The low levels of HeH₂³⁺ as a bent triatomic

Nuclei 1–3, of charges 1, 2, 1, are fixed in the xy plane with R₁₂ = 2.5, R₂₃ = 2.5 and an angle of 90° at 2, which the x axis bisects. An electron in ℝ³, at distances r₁, r₂, r₃ from them, has H = −½Δ − 1/r₁ − 2/r₂ − 1/r₃ in atomic units. Which levels lie below −1.02245, and in what order?

Bounds are rounded outwards (lower ones down, upper ones up). Gaps come from the printed bounds.

The point group C₂v makes the sites within {1,3} equivalent. Its 4 symmetry sectors are named here by a function that belongs to each, about the centroid, (s) being the invariant one. The second level of (s) is called 2(s). One s orbital on each of the 3 sites spans 2×(s) and (y), and the 9 p orbitals span 3×(s), 3×(y), 2×(z) and (yz).

The table gives the distances Rᵢⱼ and, from their unrounded values, the potential of the other charges Zⱼ and ⟨H⟩ (rounded up) in each nucleus's own 1s orbital.
site | to 1 | to 2 | to 3 | Σ Zⱼ/Rᵢⱼ | 1s energy
1 | 0 | 2.5 | 3.54 | 1.08 | −1.56
2 | 2.5 | 0 | 2.5 | 0.800 | −2.79

By Birman–Schwinger, the levels below −(1.43)²/2 are as many as the eigenvalues above 1.43 of Σ ZᵢPᵢₙ/n, where Zᵢ is site i's charge and Pᵢₙ projects on its shell n of Sturmians (hydrogen orbitals with exponent 1.43) in the inner product of −½Δ + 1.02245. Past shell N, replacing 1/n by 0 can only lower that count, and by 1/(N+1) only raise it. The larger count is finite once 4/(N+1) < 1.43, from N = 2 on. Interval arithmetic gives these numbers of levels in each sector, and of states in all:
N | (s) | (y) | (z) | others | states | time
2 | 2–6 | 0–4 | 0–2 | 0–1 | 2–13 | 20 ms
3 | 2–4 | 1–2 | 0–1 | 0 | 3–7 | 30 ms
4 | 2–3 | 1–2 | 1 | 0 | 4–6 | 40 ms
6 | 3 | 1 | 1 | 0 | 5 | 60 ms
So exactly 5 states, not counting spin, lie below −1.02245.

Moving the exponent from 1.43 until a count changes encloses each level E.
level | N=4 (0.1 s) | N=8 (0.3 s) | N=15 (5.3 s) | functions | last gap/(−E)
1(s) | [−2.99, −2.54] | [−2.844, −2.756] | [−2.817, −2.797] | 1052 | 0.7%
2(s) | [−1.69, −1.47] | [−1.621, −1.590] | [−1.6107, −1.6043] | 1052 | 0.4%
3(s) | [−1.13, −0.95] | [−1.079, −1.059] | [−1.0719, −1.0680] | 1052 | 0.4%
1(y) | [−1.59, −1.41] | [−1.537, −1.518] | [−1.5311, −1.5276] | 988 | 0.2%
1(z) | [−1.214, −1.142] | [−1.1982, −1.1933] | [−1.19699, −1.19648] | 868 | 0.04%
Of 7 pairs of levels in different sectors, these columns order 6, 7 and 7. N = 15 proves 1(s) < 2(s) < 1(y) < 1(z) < 3(s).

The first excitation, to 2(s), costs between 1.18 and 1.22.

With all lengths times 2, N = 15 gives 1(s) in [−2.427, −2.363], 2(s) in [−1.095, −1.083], 1(y) in [−1.066, −1.055], 1(z) in [−0.8882, −0.8850] and 3(s) in [−0.906, −0.889]. So on the way 1(z) crosses 3(s).